Is there a gap in a qubit chain with the moves 0110 ↔ 1010 and 0111 ↔ 1100?

Each site of an infinite chain has the states |0⟩, |1⟩, and H = Σhᵢ, where hᵢ acts on 4 consecutive sites as P₁ + P₂ + P₃, with orthogonal projectors on
P₁: |0110⟩ − 2|1010⟩
P₂: |0111⟩ + 3|1100⟩
P₃: |1011⟩
Bound Δ, the infimum of the positive spectrum over all finite defects and domain walls between zero-energy states.

All bounds are rounded outwards (lower ones down, upper ones up). The percentage width comes from the printed bounds, as does the percentage after “at least”, which is rounded down.

Up to period 3, the repeating patterns on which no term acts are 0, 1 and 001.

Upper bounds. H maps a finite defect in such patterns only to other shapes and positions of it, and any positive level among these is at least Δ. A search of hundreds of defects for low levels gave this example:
- …000 111… reaches more than 1000 shapes. Keeping 3, 10, 40, 200, 1000 of them, always adding the narrowest neighbour (widths up to 5, 8, 11, 12, 13), and minimizing ⟨H²⟩/⟨H⟩, which ignores zero modes, gives Δ ≤ 0.538, 0.0422, 0.00840, 0.00673, 0.00638.

On 5 sites, h₁+h₂ splits the strings on which it acts into connected classes:
00110 01010 (and 3 more with this spectrum): [[1,−2], [−2,4]]/5, eigenvalues 0, 1
00111 01100 10100: [[1,3,0], [3,11,−4], [0,−4,8]]/10, characteristic polynomial x(50x² − 100x + 41), eigenvalues 0, (10 − 3√2)/10, (10 + 3√2)/10
01011 (and 1 more with this spectrum): 1
10110 11010: [[6,−2], [−2,4]]/5, characteristic polynomial 5x² − 10x + 4, eigenvalues (5 − √5)/5, (5 + √5)/5
10111 11100: [[11,3], [3,9]]/10, characteristic polynomial 10x² − 20x + 9, eigenvalues (10 − √10)/10, (10 + √10)/10

On 7 sites, h₁+h₂+h₃+h₄ has these lowest classes:
0100111 0101100 0110100 1000111 1001100 1010100: [[1,3,0,0,0,0], [3,21,−4,0,0,0], [0,−4,10,0,0,−4], [0,0,0,1,3,0], [0,0,0,3,11,−4], [0,0,−4,0,−4,16]]/10, characteristic polynomial 6250x⁶ − 37500x⁵ + 79625x⁴ − 70750x³ + 23390x² − 1185x + 8, eigenvalues 0.00798, 0.0517, 0.662, 1.07, …
0110110 0111010 0111110 1010110 1011010 1100010 1100110 1101010: [[14,−4,0,−4,0,0,0,0], [−4,9,0,0,0,3,0,0], [0,0,1,0,0,0,3,0], [−4,0,0,20,−4,0,0,0], [0,0,0,−4,20,0,0,−4], [0,3,0,0,0,9,0,0], [0,0,3,0,0,0,11,−4], [0,0,0,0,−4,0,−4,16]]/10, eigenvalues 0.00865, 0.484, 0.903, 1.01, …
0111111 1100111 1101100 1110100: [[1,3,0,0], [3,10,3,0], [0,3,21,−4], [0,0,−4,8]]/10, characteristic polynomial 500x⁴ − 2000x³ + 2315x² − 810x + 4, eigenvalues 0.00501, 0.671, 1.04, 2.28
1001110 1011000 1101000 (and 1 more with this spectrum): [[1,3,0], [3,21,−4], [0,−4,8]]/10, characteristic polynomial 25x³ − 75x² + 43x − 2, eigenvalues 0.0510, 0.697, 2.25

Lower bounds. Let εₘ be the least nonzero level of m consecutive terms with open ends. Terms more than 3 apart commute, so their products are ≥ 0, and ‖h‖ ≤ 1. Squaring the block and adding its translates, as Knabe did, then gives Δ ≥ (mεₘ − 3²)/(m − 3), which no length below makes positive. More flexibly, a semidefinite program makes Σᵢⱼhᵢhⱼ/(m − |i − j|) − γΣhᵢ/m + Y⊗1 − 1⊗Y ≥ 0 on the block, where Y acts on the excited states of m − 1 terms, within each class of strings that they connect. Over all translates Y cancels and only distant products are missing, so H² ≥ γH and Δ ≥ γ.
m | largest matrix | εₘ ≥ | in the class of | unknowns in Y | γ | seconds
4 | 8 | 0.00500 | 0111111 | 56 | fails (≈ −0.81) | 0.09
5 | 13 | 0.00500 | 01111110 | 200 | fails (≈ −0.26) | 0.2
6 | 26 | 0.00500 | 011111101 | 640 | fails (≈ −0.024) | 0.5
7 | 48 | 0.00500 | 0111111101 | 2058 | 0.00507 | 6
8 | 105 | 0.00519 | 01111111110 | 7795 | 0.00560 | 107
9 | 290 | 0.00519 | 011111111101 | – | not run | 0.4

What mattered at m = 7. Each version of that inequality is limited by a worst block state (uncertified), whose products at distance 0, 1, … add up to about the best γ, in units of its energy. With Y = 0 it has 7, 43, ≈0, 50, ≈0, ≈0, ≈0% of its energy on successive terms, whereas Y forces equal shares.
version | % of its energy in the leading parts of h | products by distance | γ
Y = 0 | P₂: 57, P₃: 43 | 1.000, −0.0001, −1.235, −0.194, ≈0, ≈0, ≈0 | none
no products beyond distance 3 | P₁: 53, P₂: 32, P₃: 15 | 1.000, −0.157, −0.780, −0.116 | none
full | P₂: 59, P₃: 40, P₁: 1 | 1.0000, −0.0227, −0.8603, −0.1519, 0.0017, 0.0382, 0.0001 | 0.00507

So 0.00560 ≤ Δ ≤ 0.00638, a width of 12% of the upper bound. The level ε₉ ≤ 0.00520, with 5, 41, ≈0, 52, <1, ≈0, 2, ≈0, ≈0% of its energy on successive terms (averaged over its degenerate states), lies at least 7.1% below Δ: the ends put it inside the bulk gap.